Envelope bounds from Coulomb and oscillator tangents

A particle in four dimensions has H = −∇² + V with V = 2√r + √(r² + 1)/2 (ħ²/2m = 1). E(n, ℓ) is the level with n radial nodes and angular momentum ℓ. Enclose E(0, 2), E(0, 4) and E(2, 1).

Bounds are rounded outwards (lower ones down, upper ones up). Percentage gaps come from the rounded numbers as printed.

Here V′ = 1/√r + r/(2√(r² + 1)), and
  (r²V′)′ = r²(2r² + 3)/(2(r² + 1)^(3/2)) + 3√r/2 ≥ 0
  (V′/r)′ = −r/(2(r² + 1)^(3/2)) − 3/(2r^(5/2)) ≤ 0
So V is convex in −1/r and concave in r². It lies above each tangent A − Z/r, with levels A − Z²/(2n + 2ℓ + 3)², and below each tangent B + ω²r², with levels B + ω(4n + 2ℓ + 4).

E(0, 2). The best Coulomb contact solves r³V′ = 49/2, near r = 2.84. At r = 25/9, Z = r²V′ = 125/27 + 15625√706/114372 and A = V + rV′ = 5 + 1331√706/12708, so E ≥ 5 + 1331√706/12708 − (125/189 + 15625√706/800604)² > 6.39. For the oscillator r³V′ = 32 near 3.13. At r = 49/16, ω² = V′/(2r) = 32/343 + 4√2657/2657 and B = V − rV′/2 = 21/8 + 2913√2657/170048, so E ≤ 21/8 + 2913√2657/170048 + 8√(32/343 + 4√2657/2657) < 6.82.

E(0, 4). The best Coulomb contact solves r³V′ = 121/2, near r = 3.94. At r = 4, Z = r²V′ = 8 + 32√17/17 and A = V + rV′ = 6 + 33√17/34, so E ≥ 6 + 33√17/34 − (8/11 + 32√17/187)² > 7.94. For the oscillator r³V′ = 72 near 4.20. At r = 4, ω² = V′/(2r) = 1/16 + √17/68 and B = V − rV′/2 = 3 + 9√17/34, so E ≤ 3 + 9√17/34 + 12√(1/16 + √17/68) < 8.31.

E(2, 1). The best Coulomb contact solves r³V′ = 81/2, near r = 3.41. At r = 81/25, Z = r²V′ = 729/125 + 531441√7186/8982500 and A = V + rV′ = 27/5 + 13747√7186/359300, so E ≥ 27/5 + 13747√7186/359300 − (81/125 + 59049√7186/8982500)² > 7.19. For the oscillator r³V′ = 98 near 4.69. At r = 81/16, ω² = V′/(2r) = 32/729 + 4√6817/6817 and B = V − rV′/2 = 27/8 + 7073√6817/436288, so E ≤ 27/8 + 7073√6817/436288 + 14√(32/729 + 4√6817/6817) < 8.97.

The bounds, and their gap as a share of the state's kinetic energy, are
level | lower | upper | numerical (uncertified) | kinetic energy (uncertified) | gap
E(0, 2) | 6.39 | 6.82 | 6.680 | 1.59 | 27%
E(0, 4) | 7.94 | 8.31 | 8.186 | 2.01 | 18%
E(2, 1) | 7.19 | 8.97 | 8.492 | 2.10 | 85%